Three-index conditions on a few orbitals: H₂CSiCH₂, (8e, 8o)

The model geometry is D2d, with these bond lengths in Å: each Si–C 1.70; C1–H1, C1–H2, C2–H3, C2–H4 1.09. Angles: C1–Si–C2 180°, H1–C1–Si 121°. Dihedral: H1–C1–C2–H3 −90°. H is the Coulomb Hamiltonian of 8 electrons in the 8 natural orbitals of a ¹A₁ CASSCF/cc-pVDZ solution, with 11 inner orbitals (7 a₁, 2 b₁, 2 b₂) kept full. This finite model is defined by its integrals in double precision, and its lower bounds say nothing about the continuum.

Orbitals (C2v labels; main atomic weights):
1 (a₁): σ(Si–C); Si 3s 48%, C 2p 39%
2 (a₁): σ(Si–C); C 2p 48%, Si 3p 37%
3 (b₁): π(Si–C1); C1 2p 61%, Si 3p 38%
4 (b₂): π(Si–C2); C2 2p 61%, Si 3p 38%
5 (b₁): π*(Si–C1); Si 3p 56%, C1 2p 39%
6 (b₂): π*(Si–C2); Si 3p 56%, C2 2p 39%
7 (a₁): σ*(Si–C); Si 3s 51%, C 2p 29%
8 (a₁): σ*(Si–C); Si 3p 52%, C 2s 20%, non-valence 10%

The determinant Φ with occupations |22220000⟩ lies at −366.8563 hartree. E is H's lowest singlet eigenvalue, in millihartree (mEh) from there, and −E will be called the correlation energy. On which orbitals must T1 and T2′ be imposed to mend the DQG lower bound?

Energy bounds are rounded outwards (lower ones down, upper ones up). The gaps and percentages that follow come from the printed numbers.

⟨H⟩ is linear in the one- and two-electron density matrices (the moments), so its minimum under conditions that every state obeys is a lower bound, here certified in interval arithmetic. The minimizing moments are called the optimum. With annihilators a, occupations n = a†a and their total N, ⟨B†B⟩ ≥ 0 for any linear combination B of monomials aa (D), a†a† (Q) or a†a (G). For aaa (T1) or a†aa (T2), the three-electron terms cancel in ⟨B†B + BB†⟩ ≥ 0. T2′ is ⟨B†B + CC†⟩ ≥ 0, where C is of type a†aa and B adds single annihilators to it. The moments are spin-invariant, and obey the sum rules ⟨X(N − 8)⟩ = ⟨XS_z⟩ = 0 for X = 1 or a†a.

Full CI (492 ¹A₁ functions) gives a state Ψ with the leading weights |22220000⟩ 0.898, |22022000⟩ 0.025, |22200200⟩ 0.025, |21121010⟩ 0.0067, |21210110⟩ 0.0067, |12121010⟩ 0.0061 and occupations 1.975, 1.963, 1.925, 1.925, 0.073, 0.073, 0.052, 0.014. Ψ proves E ≤ −104.974 and is numerically exact, so a lower bound's gap to that is its own slack. DQG gives E ≥ −116.64 in 0.08 s, a gap of 11.666 mEh, or 11% of the correlation energy.

Restricted to k orbitals, T1 and T2′ are matrices with one row for each operator, or k(2k² − k + 1) spin-adapted rows. The DQG optimum, with (uncertified) occupations 1.965, 1.960, 1.914, 1.914, 0.085, 0.085, 0.061, 0.016, violates them by over 10⁻⁵ on 4 of the 28 pairs, 31 of the 56 triples and 67 of the 70 quadruples of orbitals. An eigenvalue is the least value of a condition's mean square over B with coefficients of norm 1. Each line below adds the conditions on one of the most violated sets to DQG, or on all sets of a size at once, as separate matrices.
orbitals | rows | lowest eigenvalue | E ≥ | DQG gap closed
{3,5} | 14 | −0.0014 | −116.61 | 0.3%
{4,6} | 14 | −0.0014 | −116.61 | 0.3%
{1,2,5} | 48 | −0.0046 | −116.59 | 0.4%
{1,2,6} | 48 | −0.0046 | −116.59 | 0.4%
{1,3,4} | 48 | −0.0044 | −116.61 | 0.3%
{3,4,5,6} | 116 | −0.015 | −116.08 | 4.8%
{1,3,5,7} | 116 | −0.0082 | −115.90 | 6.3%
{1,4,6,7} | 116 | −0.0082 | −115.90 | 6.3%
{1,2,7,8} | 116 | −0.0067 | −115.44 | 10%
all pairs | 392 | – | −116.57 | 0.6%
all triples | 2688 | – | −115.25 | 12%
all quadruples | 8120 | – | −113.67 | 25%

Now grow the best of those quadruples, 1, 2 [σ(Si–C)] and 7, 8 [σ*(Si–C)], by adding each time the orbital that exposes the lowest eigenvalue. The DQG optimum violates T1 on the set. For B = a₈↑a₇↑a₂↑ (braces are anticommutators), {B†, B} = n₂↑n₇↑n₈↑ + (1−n₂↑)(1−n₇↑)(1−n₈↑) = 1 − n₂↑ − n₇↑ − n₈↑ + n₂↑n₇↑ + n₂↑n₈↑ + n₇↑n₈↑ has the mean 0.001 in Ψ, but −0.004 in that optimum.
The DQG optimum violates T2′ on the set. Take B₁ = a†₂↓a₇↑a₂↑ and B₂ = a†₈↓a₈↑a₇↑.
rounded mean of | Ψ | DQG
{B₁†, B₁} = n₂↑(1−n₂↓)n₇↑ + (1−n₂↑)n₂↓(1−n₇↑) = n₂↓ − n₂↑n₂↓ + n₂↑n₇↑ − n₂↓n₇↑ | 0.0058 | 0.0030
{B₂†, B₂} = n₇↑n₈↑(1−n₈↓) + (1−n₇↑)(1−n₈↑)n₈↓ | 0.0033 | 0.0020
{B₁†, B₂} = −[n₇↑ + (1−n₇↑)]a†₂↑a†₈↓a₈↑a₂↓ = −a†₂↑a†₈↓a₈↑a₂↓ | 0.0021 | 0.0030
In the last column the cross term's size exceeds the Cauchy–Schwarz limit √(0.0030×0.0020) = 0.0024. For B = B₁ − B₂, ⟨B†B + BB†⟩ = 0.0030 + 0.0020 − 2×0.0030 = −0.0010, against 0.0049 in Ψ. With 116 rows on {1,2,7,8} (0.1 s), E ≥ −115.44: 10% of the DQG gap is closed.

Adding orbital 3, 4, 5 or 6 would expose an eigenvalue of −0.0061, −0.0061, −0.0051 or −0.0051, so 3 [π(Si–C1)] is next. The previous optimum violates T1 on the enlarged set. Take B₁ = a₇↑a₃↑a₁↑, B₂ = a₇↑a₃↑a₂↑, B₃ = a₈↑a₃↑a₁↑ and B₄ = a₈↑a₃↑a₂↑.
rounded mean of | Ψ | optimum
{B₁†, B₁} = n₁↑n₃↑n₇↑ + (1−n₁↑)(1−n₃↑)(1−n₇↑) = 1 − n₁↑ − n₃↑ − n₇↑ + n₁↑n₃↑ + n₁↑n₇↑ + n₃↑n₇↑ | 0.01414 | 0.01503
{B₂†, B₂} = n₂↑n₃↑n₇↑ + (1−n₂↑)(1−n₃↑)(1−n₇↑) | 0.00984 | 0.01010
{B₃†, B₃} = n₁↑n₃↑n₈↑ + (1−n₁↑)(1−n₃↑)(1−n₈↑) | 0.00454 | 0.00892
{B₄†, B₄} = n₂↑n₃↑n₈↑ + (1−n₂↑)(1−n₃↑)(1−n₈↑) | 0.00364 | 0.00657
{B₁†, B₂} = [n₃↑n₇↑ − (1−n₃↑)(1−n₇↑)]a†₁↑a₂↑ = −(1 − n₃↑ − n₇↑)a†₁↑a₂↑ | 0.00049 | −0.00460
{B₁†, B₃} = [n₁↑n₃↑ − (1−n₁↑)(1−n₃↑)]a†₇↑a₈↑ = −(1 − n₁↑ − n₃↑)a†₇↑a₈↑ | −0.00150 | −0.00028
{B₁†, B₄} = [n₃↑ + (1−n₃↑)]a†₁↑a†₇↑a₈↑a₂↑ = a†₁↑a†₇↑a₈↑a₂↑ | −0.00453 | −0.00487
{B₂†, B₃} = [n₃↑ + (1−n₃↑)]a†₂↑a†₇↑a₈↑a₁↑ = a†₂↑a†₇↑a₈↑a₁↑ | −0.00533 | −0.00590
{B₂†, B₄} = [n₂↑n₃↑ − (1−n₂↑)(1−n₃↑)]a†₇↑a₈↑ = −(1 − n₂↑ − n₃↑)a†₇↑a₈↑ | −0.00150 | −0.00028
{B₃†, B₄} = [n₃↑n₈↑ − (1−n₃↑)(1−n₈↑)]a†₁↑a₂↑ = −(1 − n₃↑ − n₈↑)a†₁↑a₂↑ | 0.00049 | −0.00460
For B = B₁ + 2B₂ + 2B₃ + 2B₄, the last column gives ⟨B†B + BB†⟩ = 0.01503 + 4×0.01010 + 4×0.00892 + 4×0.00657 − 4×0.00460 − 4×0.00028 − 4×0.00487 − 8×0.00590 − 8×0.00028 − 8×0.00460 = −0.00785, against 0.01334 in Ψ.
The previous optimum violates T2′ on the enlarged set. Take B₁ = a†₃↓a₂↑a₁↑, B₂ = a†₁↓a₃↑a₂↑ and B₃ = a†₁↓a₃↑a₁↑.
rounded mean of | Ψ | optimum
{B₁†, B₁} = n₁↑n₂↑(1−n₃↓) + (1−n₁↑)(1−n₂↑)n₃↓ = n₃↓ + n₁↑n₂↑ − n₁↑n₃↓ − n₂↑n₃↓ | 0.0294 | 0.0223
{B₂†, B₂} = (1−n₁↓)n₂↑n₃↑ + n₁↓(1−n₂↑)(1−n₃↑) | 0.0085 | 0.0074
{B₃†, B₃} = n₁↑(1−n₁↓)n₃↑ + (1−n₁↑)n₁↓(1−n₃↑) | 0.0061 | 0.0039
{B₁†, B₂} = [n₂↑ + (1−n₂↑)]a†₁↑a†₁↓a₃↓a₃↑ = a†₁↑a†₁↓a₃↓a₃↑ | 0.0042 | 0.0085
{B₁†, B₃} = [n₁↑ + (1−n₁↑)]a†₁↓a†₂↑a₃↓a₃↑ = a†₁↓a†₂↑a₃↓a₃↑ | −0.0014 | 0.0016
{B₂†, B₃} = [(1−n₁↓)n₃↑ − n₁↓(1−n₃↑)]a†₂↑a₁↑ = −(n₁↓ − n₃↑)a†₂↑a₁↑ | 0.0005 | −0.0046
For B = B₁ − 2B₂ − 2B₃, the last column gives ⟨B†B + BB†⟩ = 0.0223 + 4×0.0074 + 4×0.0039 − 4×0.0085 − 4×0.0016 − 8×0.0046 = −0.0097, against 0.0806 in Ψ. With 230 rows on {1,2,3,7,8} (0.2 s), E ≥ −114.66: 17% of the DQG gap is closed.

Adding orbital 4, 5 or 6 would expose an eigenvalue of −0.0048, −0.011 or −0.0048, so 5 [π*(Si–C1)] is next. The previous optimum violates T1 on the enlarged set. Take B₁ = a₅↑a₁↓a₁↑ and B₂ = a₅↑a₃↓a₃↑.
rounded mean of | Ψ | optimum
{B₁†, B₁} = n₁↑n₁↓n₅↑ + (1−n₁↑)(1−n₁↓)(1−n₅↑) = 1 − n₁↑ − n₁↓ − n₅↑ + n₁↑n₁↓ + n₁↑n₅↑ + n₁↓n₅↑ | 0.0346 | 0.0314
{B₂†, B₂} = n₃↑n₃↓n₅↑ + (1−n₃↑)(1−n₃↓)(1−n₅↑) | 0.0015 | 0.0001
{B₁†, B₂} = [n₅↑ + (1−n₅↑)]a†₁↑a†₁↓a₃↓a₃↑ = a†₁↑a†₁↓a₃↓a₃↑ | 0.0042 | 0.0084
In the last column the cross term's size exceeds the Cauchy–Schwarz limit √(0.0314×0.0001) = 0.0018. For B = B₁ − 3B₂, ⟨B†B + BB†⟩ = 0.0314 + 9×0.0001 − 6×0.0084 = −0.0181, against 0.0229 in Ψ.
The previous optimum violates T2′ on the enlarged set. Take B₁ = a†₅↓a₈↑a₅↑, B₂ = a†₅↓a₇↑a₅↑ and B₃ = a†₂↓a₅↑a₃↑.
rounded mean of | Ψ | optimum
{B₁†, B₁} = n₅↑(1−n₅↓)n₈↑ + (1−n₅↑)n₅↓(1−n₈↑) = n₅↓ − n₅↑n₅↓ + n₅↑n₈↑ − n₅↓n₈↑ | 0.0078 | 0.0073
{B₂†, B₂} = n₅↑(1−n₅↓)n₇↑ + (1−n₅↑)n₅↓(1−n₇↑) | 0.0045 | 0.0047
{B₃†, B₃} = (1−n₂↓)n₃↑n₅↑ + n₂↓(1−n₃↑)(1−n₅↑) | 0.0027 | 0.0023
{B₁†, B₂} = [n₅↑(1−n₅↓) − (1−n₅↑)n₅↓]a†₈↑a₇↑ = (n₅↑ − n₅↓)a†₈↑a₇↑ | −0.0020 | −0.0030
{B₁†, B₃} = −[n₅↑ + (1−n₅↑)]a†₂↓a†₈↑a₅↓a₃↑ = −a†₂↓a†₈↑a₅↓a₃↑ | 0.0006 | 0.0015
{B₂†, B₃} = −[n₅↑ + (1−n₅↑)]a†₂↓a†₇↑a₅↓a₃↑ = −a†₂↓a†₇↑a₅↓a₃↑ | 0.0013 | 0.0033
For B = B₁ + 2B₂ − 2B₃, the last column gives ⟨B†B + BB†⟩ = 0.0073 + 4×0.0047 + 4×0.0023 − 4×0.0030 − 4×0.0015 − 8×0.0033 = −0.0091, against 0.0158 in Ψ. With 402 rows on {1,2,3,5,7,8} (0.4 s), E ≥ −111.02: 48% of the DQG gap is closed.

Adding orbital 4 or 6 would expose an eigenvalue of −0.024 or −0.019, so 4 [π(Si–C2)] is next. With 644 rows on {1,2,3,4,5,7,8} (0.6 s), E ≥ −109.58: 61% of the DQG gap is closed.

Orbital 6 [π*(Si–C2)] comes last. With 968 rows on {1,2,3,4,5,6,7,8} (1.2 s), E ≥ −105.569: 95% of the DQG gap is closed, and 0.595 mEh (0.57% of the correlation energy) is left.

Leaving one orbital out loses part of the full gain, from DQG to T1 and T2′ on all orbitals:
orbital | occupation in Ψ | E ≥ | share of the full gain lost
1 [σ(Si–C)] | 1.975 | −112.47 | 62%
2 [σ(Si–C)] | 1.963 | −112.29 | 61%
3 [π(Si–C1)] | 1.925 | −109.74 | 38%
4 [π(Si–C2)] | 1.925 | −109.74 | 38%
5 [π*(Si–C1)] | 0.073 | −109.58 | 36%
6 [π*(Si–C2)] | 0.073 | −109.58 | 36%
7 [σ*(Si–C)] | 0.052 | −113.55 | 72%
8 [σ*(Si–C)] | 0.014 | −111.51 | 54%

So 6 of the 8 orbitals, with 42% of the rows, bring 51% of what all 8 gain.